Certified bond orders and charges of a C₁₀H₁₀ dianion with one square in the Hubbard model

The neutral parent is C₁₀H₁₀, with the SMILES [CH2]C=CC=C1C(=C)C=C1[CH2]. Its 10 carbons, numbered in that order, have one π orbital each, and the 10 bonds are 1–2–…–7, 8–9–10, 5–9 and 6–8. The Hamiltonian is H = −t Σ hᵢⱼ + U Σ nᵢ↑nᵢ↓, where hᵢⱼ = Σσ (c†ᵢσ cⱼσ + h.c.) hops along a bond. Here t = 1 and U = 2, so energies are in units of t.

Consider the lowest state of this finite lattice model with 12 π electrons and total spin S = Sᶻ = 0, or the equal mixture if there are several. We bound its expectation values of 12 local operators X, such as h₁₂, n₈, n₂↑n₂↓ and S₁·S₂. A bond's order is ⟨hᵢⱼ⟩/2.

Bounds are rounded outwards (lower ones down, upper ones up). Ratios and percentages come from the printed numbers.

The Hückel levels are ±2.367, ±1.631, ±1, ±0.859 and 0 (twice), so 12 free electrons close a shell below a gap of 0.859. A Lanczos vector of spin 0 over 44,100 determinants shows that the lowest singlet has ⟨H⟩ ≤ −5.0631, against −4.4240 for the best determinant found, a correlation energy of 0.6391. So that singlet's ⟨X⟩ lies between the least and greatest values over all moments that obey its ceiling on ⟨H⟩, make ⟨A†B⟩ a positive semidefinite matrix, and have ⟨A†Z⟩ = 0 for Z = Σnᵢ − 12 and the total Sᶻ and S⁺. They are also invariant under spin rotations and the symmetry (6↔9, 7↔10). A and B run over 1, cᵢσ, nᵢ, nᵢ↑nᵢ↓, cᵢ↑cᵢ↓ and the spins Sᵢ and the families below, together with adjoints, spin-rotated images and i ↔ j.

level | added | moments | ⟨H⟩ ≥ | room under the ceiling | room/correlation energy | seconds for all X
1 | nᵢ↓cᵢ↑ on the 10 atoms | 322 | −5.4523 | 0.3892 | 61% | 5.2
2 | Sᶻᵢcⱼ↑ + S⁻ᵢcⱼ↓ on the 10 bonds | 612 | −5.2331 | 0.1700 | 27% | 15
3 | Sᶻᵢcₖ↑ + S⁻ᵢcₖ↓ on the 11 pairs i, k two bonds apart; nᵢcⱼ↑ on the 10 bonds; c†ᵢσ cⱼσ′ and cᵢσ cⱼσ′ on the 10 bonds | 1925 | −5.1384 | 0.0753 | 12% | 230
4 | stationarity conditions, ⟨[H, A†B]⟩ = 0, true of any eigenstate, for A and B of the form cᵢ↑ or nᵢ↓cᵢ↑ | 1996 | −5.1355 | 0.0724 | 11% | 230

Each end of each interval on ⟨X⟩ has its own verified certificate.

X | free electrons | level 1 | level 2 | level 3 | level 4 | symmetry-averaged trial state
h₁₂ | 1.620 | [0.64, 1.91] | [0.97, 1.81] | [1.163, 1.716] | [1.287, 1.594] | 1.495
h₂₃ | 1.102 | [0.25, 1.66] | [0.59, 1.51] | [0.745, 1.368] | [0.900, 1.204] | 1.055
h₃₄ | 1.284 | [0.34, 1.75] | [0.68, 1.58] | [0.870, 1.467] | [1.000, 1.334] | 1.206
h₄₅ | 1.313 | [0.36, 1.73] | [0.74, 1.60] | [0.951, 1.503] | [1.077, 1.376] | 1.264
h₅₆ | 0.732 | [0.23, 1.12] | [0.41, 1.00] | [0.506, 0.899] | [0.608, 0.787] | 0.693
h₁₂ − h₅₆ | 0.888 | [−0.17, 1.40] | [0.17, 1.20] | [0.394, 1.076] | [0.564, 0.916] | 0.802
n₂ | 1.000 | [0.72, 1.62] | [0.83, 1.41] | [0.912, 1.294] | [1.041, 1.179] | 1.088
n₈ | 1.455 | [0.80, 1.82] | [0.99, 1.67] | [1.113, 1.574] | [1.205, 1.469] | 1.359
n₂↑n₂↓ | 0.250 | [0.03, 0.64] | [0.07, 0.47] | [0.120, 0.380] | [0.189, 0.300] | 0.231
n₈↑n₈↓ | 0.529 | [0.00, 0.83] | [0.12, 0.69] | [0.212, 0.598] | [0.264, 0.521] | 0.417
S₁·S₂ | −0.246 | [−0.67, 0.67] | [−0.53, −0.10] | [−0.468, −0.180] | [−0.403, −0.236] | −0.342
S₅·S₆ | −0.050 | [−0.61, 0.61] | [−0.23, 0.05] | [−0.142, 0.004] | [−0.134, −0.003] | −0.059

Level 2 proves that bond 1–2 has a higher order than 5–6. Level 3 proves that atom 8 has a negative π charge. Level 4 proves that atom 2 has a negative π charge. No level proves that the interaction lowers ⟨n₂↑n₂↓⟩ or that the interaction lowers ⟨S₁·S₂⟩, as in the trial state. Subtracting level 4's intervals of h₁₂ and h₅₆ would give [0.500, 0.986], 1.38 times as wide as bounding the difference itself. Stationarity narrows the intervals by 10% for S₅·S₆ up to 64% for n₂.

A worse trial state raises the ceiling. At level 3 the interval for h₅₆ then grows like this:

ceiling raised by | room | interval | width/√room
0 | 0.0753 | [0.506, 0.899] | 1.4
0.08 | 0.1553 | [0.411, 0.974] | 1.4
0.2 | 0.2753 | [0.305, 1.051] | 1.4
1 | 1.0753 | [−0.138, 1.292] | 1.4

From the first row to the third, the width goes as the room to the power 0.49, near the ½ expected if the least energy at fixed ⟨X⟩ is quadratic in ⟨X⟩.